Ground-state bootstrap of coupled anharmonic modes

On the whole of ℝ², with ħ = 1, H = ½(p_x² + p_y²) + V and
  V = 2x² + 0.5x⁴ + 0.5y² + 0.1y⁴ + xy + 0.25xy³.
Bound the ground energy E₀ on both sides.

Bounds, including derived ones, are rounded outwards (lower ones down, upper ones up). Widths, growth factors and percentages come from the printed numbers, and keep two significant digits.

The ground state is invariant under (x, y) → (−x, −y). The partial derivatives of V are
  V_x = 2x³ + 0.25y³ + 4x + y
  V_y = 0.75xy² + 0.4y³ + x + y
Stationarity, ⟨[H, O]⟩ = 0, gives
  O = xp_x: ⟨p_x²⟩ = 2⟨x⁴⟩ + 0.25⟨xy³⟩ + 4⟨x²⟩ + ⟨xy⟩
  O = yp_y: ⟨p_y²⟩ = 0.75⟨xy³⟩ + 0.4⟨y⁴⟩ + ⟨xy⟩ + ⟨y²⟩
  O = xp_y − yp_x: −2⟨x³y⟩ + 0.75⟨x²y²⟩ + 0.4⟨xy³⟩ − 0.25⟨y⁴⟩ + ⟨x²⟩ − 3⟨xy⟩ − ⟨y²⟩ = 0
So E₀ = ⟨ε⟩, with ε = 1.5x⁴ + 0.75xy³ + 0.3y⁴ + 4x² + 2xy + y².

Every state has ⟨O†O⟩ ≥ 0, and the ground state also has ⟨O†[H, O]⟩ ≥ 0, as O cannot lower its energy. For O = ∂_x + W, with a polynomial W, these are ⟨P⟩ ≥ 0 and ⟨N⟩ ≥ 0, where
  P = xV_x + W² − W_x, N = ½V_xx − 2WV_x + 0.5|∇W|², and likewise in the other variables.

From below:
  O = ∂_x + 2x + 0.4y: P₁ = 2x⁴ + 0.25xy³ + 8x² + 2.6xy + 0.16y² − 2
  O = ∂_y + 0.4x + y: P₂ = 0.75xy³ + 0.4y⁴ + 0.16x² + 1.8xy + 2y² − 1
  ε − 0.5P₁ − 0.5P₂ = 0.5x⁴ + 0.25xy³ + 0.1y⁴ − 0.08x² − 0.2xy − 0.08y² + 1.5
This equals 1.454 + vᵀGv, where the positive pivots of G's Gaussian elimination show that it is a sum of squares:
  v = (y², xy, x², 1), G = [0.1, 0.125, −0.13, −0.04; 0.125, 0.26, 0, −0.1; −0.13, 0, 0.5, −0.04; −0.04, −0.1, −0.04, 0.046], pivots ≈ 0.10, 0.10, 0.076, 0.0035
Hence E₀ ≥ 1.454.

Give weight 1 to x and y and weight 2 to each momentum. Both conditions, for all O up to a total weight, and stationarity, for products of two such O, form a semidefinite program in the moments. Its least and greatest ⟨H⟩ bound E₀, and its duals are checked exactly. The width between the bounds is relative to the zero-point energy, E₀ − min V ≈ 1.59.

constraints | free moments | lower | upper | width | seconds
⟨V⟩ with position moments only | 8 | −0.0001 | none | — | 0.02
weight 2, without ⟨O†[H, O]⟩ ≥ 0 | 7 | 1.48 | none | — | 0.02
weight 2 (8 operators) | 7 | 1.48 | 1.76 | 0.18 | 0.04
weight 3 (16 operators) | 15 | 1.58897 | 1.5939 | 0.0031 | 0.06
weight 4 (30 operators) | 24 | 1.58924162 | 1.589258 | 1.0×10⁻⁵ | 0.2
weight 5 (50 operators) | 39 | 1.58924240 | 1.58924242 | 1.3×10⁻⁸ | 0.5

Trial states give E₀ ≤ 1.639 (Hartree product) and E₀ ≤ 1.58924241 (44 oscillator states a variable). The bootstrap's upper bound passes the first at weight 3.

With constraints left out at weight 3, each bound's distance from the opposite end of the best interval, [1.58924240, 1.58924241], grows by the factor in brackets:

restriction | lower | upper
⟨O†O⟩ only without momenta | 0.95 (×2300) | 1.71 (×26)
⟨O†[H, O]⟩ ≥ 0 only to weight 2, stationarity kept | 1.48 (×400) | 1.76 (×37)
⟨O†O⟩ only to weight 2 | 1.48 (×400) | 1.76 (×37)
no O of weight 3 acts on x | 1.518 (×260) | 1.70 (×24)
no O of weight 3 acts on y | 1.536 (×200) | 1.650 (×13)

The same constraints bound other means. The further columns are uncertified.

mean of | certified at weight 3 | a loose optimum at weight 2, without ⟨O†[H, O]⟩ ≥ 0 | Hartree product state
x² | [0.2326, 0.2346] | 0.26 | 0.22
y² | [0.4700, 0.4765] | 0.55 | 0.41
xy | [−0.0833, −0.0811] | −0.099 | 0 within 10⁻⁴
x⁴ | [0.1576, 0.1631] | 0.090 | 0.14
p_x² | [1.1399, 1.1445] | 1.02 | 1.15

The variance of y is at least 0.47, so the dipole sum rule makes its polarizability at least 4 × 0.47² ≥ 0.883. A Gaussian with variances 0.22 and 0.41 gives E₀ ≤ 1.6411, above the best upper bound by 3.3% of the zero-point energy. The harmonic approximation min V + ½Σω, with min V ≈ 0 and ω ≈ 0.83, 2.07, gives 1.45, which is provably too low.